Sums of squares for the O'Brien–Fendley chain

Each site n ∈ ℤ has a spin ½, with Pauli matrices Xₙ, Yₙ, Zₙ, and

H = Σₙ [−XₙXₙ₊₁ − Zₙ + 1.5 (ZₙXₙ₊₁Xₙ₊₂ + XₙXₙ₊₁Zₙ₊₂)].

Bound the ground-state energy per site, e, by writing H as a constant plus squares.

Bounds are rounded outwards (lower ones down, upper ones up), but values after ≈ are rounded to the nearest. Gaps come from the printed numbers.

Term by term, e ≥ −5. Anticommuting terms do better, with a term shared among its translates where that helps: (0.75X₁X₂Z₃ − Z₂ + 0.75X₂X₃Z₄)² = 2.125 and (−X₁X₂ + 0.75Z₁X₂X₃ + 0.75Z₂X₃X₄)² = 2.125, so e ≥ −√2.125 − √2.125 ≥ −2.916.

A square A†A has a nonnegative mean, and a Pauli string's lies in [−1, 1]. Write ≃ for equality once summed over translates.
A = 4 − 4Z₃ − 4X₁X₂ + 3Z₁X₂X₃ + 3Z₂X₃X₄ has A†A = 66 − 32Z₃ − 32X₁X₂ + 32X₁X₂Z₃ + 24Z₁X₂X₃ + 24Z₂X₃X₄ ≃ 66 − 32Z₁ − 32X₁X₂ + 32X₁X₂Z₃ + 48Z₁X₂X₃.
The summand of H is then ≃ 0.03125 A†A − 2.0625 + 0.5 X₁X₂Z₃, so e ≥ −2.0625 − 0.5 = −2.5625.

A better choice:
B = 6 − 2Z₃ − 2X₃X₄ + 3X₁X₂Z₃ + 3X₂X₃Z₄ + 3X₃X₄Z₅ has B†B = 71 − 24Z₃ − 12Z₅ − 12X₁X₂ − 24X₃X₄ + 36X₁X₂Z₃ + 36X₂X₃Z₄ + 36X₃X₄Z₅ ≃ 71 − 36Z₁ − 36X₁X₂ + 108X₁X₂Z₃.
C = 6 − 2Z₃ − 2X₂X₃ + 3Z₁X₂X₃ + 3Z₂X₃X₄ + 3Z₃X₄X₅ has C†C = 71 − 12Z₁ − 24Z₃ − 24X₂X₃ − 12X₄X₅ + 36Z₁X₂X₃ + 36Z₂X₃X₄ + 36Z₃X₄X₅ ≃ 71 − 36Z₁ − 36X₁X₂ + 108Z₁X₂X₃.
The summand of H is then ≃ (1/72) B†B + (1/72) C†C − 71/36, so e ≥ −71/36 ≈ −1.9722.

Matrix-product states of bond dimension χ give e ≤ −1.606 (χ = 2), −1.658 (χ = 4) and −1.664 (χ = 8 to 32). From its unrounded means, the best has ⟨B†B⟩ = 11.1 and ⟨C†C⟩ = 11.1. With their weights these contribute 0.154 + 0.154 = 0.308, which up to rounding is its excess over −71/36. The best product state found has −1.451, which puts the correlation energy at about 0.213. Gaps to −1.664 below are fractions of that.

A semidefinite program finds the best squares built from all strings, of limited length, in a window of sites, with leftover terms of H bounded by their size:

most factors | most sites spanned | window | strings | e ≥ | gap | time
1 | 1 | 4 | 13 | −4.332 | 13× | 0.01 s
1 | 1 | 12 | 37 | −4.311 | 12× | 0.02 s
2 | 2 | 4 | 40 | −2.260 | 280% | 0.02 s
2 | 2 | 10 | 112 | −2.256 | 278% | 0.1 s
2 | 3 | 6 | 100 | −1.971 | 144% | 0.09 s
3 | 3 | 4 | 112 | −2.252 | 276% | 0.06 s
3 | 3 | 6 | 208 | −1.828 | 77% | 0.5 s
2 | 3 | 10 | 184 | −1.956 | 137% | 0.5 s
3 | 3 | 8 | 304 | −1.810 | 69% | 3 s
3 | 4 | 6 | 397 | −1.793 | 61% | 3 s

So −1.793 ≤ e ≤ −1.664. The lower bound comes from the row (3, 4, 6), by a separate certificate that is not printed.

uncertified mean | best row's optimum | trial state
XₙXₙ₊₁ | 0.112 | 0.620
Zₙ | 0.086 | −0.288
ZₙXₙ₊₁Xₙ₊₂ | −0.532 | −0.444
XₙXₙ₊₁Zₙ₊₂ | −0.532 | −0.444